The 0–0 Franck–Condon factor for ⁷⁴Ge₂ → ⁷⁴Ge₂⁺

In the photoionization of ⁷⁴Ge₂, each electronic state has a vibrational Hamiltonian H = −B d²/dρ² + V on ρ = r/rₑ > 0, where r is the bond length and z = 1 − 1/ρ. In cm⁻¹, for the reduced mass 36.961 u, without rotation or electron spin:

⁷⁴Ge₂ (³Σ⁻): rₑ = 2.381 Å, B = 0.08045, V = 273600z² − 253000z³ − 323000z⁴ − 1132000z⁵ + 14000000z⁶, fitted to CCSD(T)/def2-TZVPP energies from 2.17 to 2.75 Å.
⁷⁴Ge₂⁺ (⁴Σ⁻): rₑ = 2.399 Å, B = 0.07925, V = 231400z² − 282000z³ − 334000z⁴ − 2521000z⁵ + 23000000z⁶, fitted to CCSD(T)/def2-TZVPP energies from 2.22 to 2.76 Å.

Outside those ranges each V is only made to keep a single well. These rounded numbers define the problem. Use energy bounds to enclose q, the squared overlap in r of the two exact ground states. All claims are about this model, not about experiment.

Bounds, including any figure marked "at least", are rounded outwards (lower ones down, upper ones up), with Eckart's ε − L and α rounded up, and β − L down. Percentages, ratios and ⟨V⟩ (as ε less the kinetic energy) come from the printed numbers, but ε − L for several functions does not.

If a trial state has energy ε, and L ≤ E₀ and ε < β ≤ E₁, then Eckart's inequality limits its angle α from the ground state: sin²α ≤ (ε − L)/(β − L), in radians. A better L is Temple's, ε − σ²/(β − ε), where σ² is the energy variance. Kratzer's potential D(z − η)² supplies a first L, and β, through its levels D(1 − η)²(1 − g/n²), with g = D/B and n = v + ½ + √(g + ¼).

For ⁷⁴Ge₂, V ≥ 223200(z − 0.00014)² − 0.03 (g = 2774400) gives L = 133.8, and V ≥ 223000(z − 0.0003)² − 1 gives β = 400. The state ρ^1841.7 exp(−1840ρ) has kinetic energy 0.08045·1840²/3682.4 = 73.9658 and ⟨V⟩ ≈ 74.2122, so ε ≤ 148.1780. Then sin²α ≤ 14.4/266.2, and α ≤ 0.235. Its energy variance is 7.890, so Temple's bound is L = 148.1466, which gives sin²α ≤ 0.0314/251.8 and α ≤ 0.0112. On a grid, uncertified, α = 0.0032.

For ⁷⁴Ge₂⁺, V ≥ 178670(z − 0.00024)² − 0.05 (g = 2254500) gives L = 118.8, and V ≥ 178000z² gives β = 355.7. The state ρ^1705.93 exp(−1704ρ) has kinetic energy 0.07925·1704²/3410.86 = 67.4644 and ⟨V⟩ ≈ 67.7225, so ε ≤ 135.1869. Then sin²α ≤ 16.4/236.9, and α ≤ 0.267. Its energy variance is 12.67, so Temple's bound is L = 135.1294, which gives sin²α ≤ 0.0575/220.5 and α ≤ 0.0162. On a grid, uncertified, α = 0.0044.

In r the trial states decay as exp(−772.78454r) and exp(−710.29596r), and peak at 2.3832 and 2.4017 Å. With I(n, k) = Γ(n)/kⁿ their overlap is

I(3548.63, 1483.0805)/√(I(3684.4, 1545.56908)·I(3412.86, 1420.59192)) ≈ 0.97332 ≈ cos 0.23153.

Angles between states obey the triangle inequality, so with Temple's bounds the exact states are 0.23153 ± 0.0274 apart, and 0.934 ≤ q ≤ 0.959. The table's later rows mix in neighbouring powers of ρ, equally on both sides, and θ is the angle between the two trial states.

functions | L from | ε − L of ⁷⁴Ge₂ | α of ⁷⁴Ge₂ | ε − L of ⁷⁴Ge₂⁺ | α of ⁷⁴Ge₂⁺ | θ | q | width/0.9475032 | time
1 | Kratzer | 14.4 | 0.235 | 16.4 | 0.267 | 0.2315 | [0.55, 1.00] | 47% | –
1 | Temple | 0.0314 | 0.0112 | 0.0575 | 0.0162 | 0.23153 | [0.934, 0.959] | 2.6% | 6 ms
3 | Temple | 0.0312 | 0.0112 | 0.0573 | 0.0162 | 0.23158 | [0.934, 0.959] | 2.6% | 9 ms
5 | Temple | 4.80×10⁻⁶ | 0.000139 | 2.16×10⁻⁵ | 0.000313 | 0.2311805 | [0.94729, 0.94771] | 0.044% | 10 ms
7 | Temple | 1.01×10⁻⁷ | 2.01×10⁻⁵ | 3.63×10⁻⁷ | 4.06×10⁻⁵ | 0.23118034 | [0.947473, 0.947529] | 0.0059% | 20 ms
9 | Temple | 3.88×10⁻¹⁰ | 1.25×10⁻⁶ | 2.78×10⁻⁹ | 3.56×10⁻⁶ | 0.231180342 | [0.9474988, 0.9475032] | 0.00046% | 30 ms

Three functions gain almost nothing over one. From 1 to 9 functions the sum of Temple's two gaps shrinks 2.8×10⁷-fold, but that of the angles, which go as their square roots, only 5700-fold. In the last row ⁷⁴Ge₂⁺ contributes 74% of the total. Harmonic states exp(−a(r − rₑ)²/2), with a₁ = 325.294 and a₂ = 296.908 Å⁻² and centres 0.018 Å apart, would give q = [2√(a₁a₂)/(a₁ + a₂)]·exp(−0.018²a₁a₂/(a₁ + a₂)) ≈ 0.94996, too high by at least 0.0024. Since q > ½, no other level of ⁷⁴Ge₂⁺ can take a larger share than v = 0. The nine functions put the zero-point energies in [148.16909, 148.16910] and [135.17127, 135.17128], so it changes by an amount in [−12.99783, −12.99781] cm⁻¹.

Gaps and ratios use the printed bounds unless stated. Intermediate decimals and uncertified values are each rounded from full precision.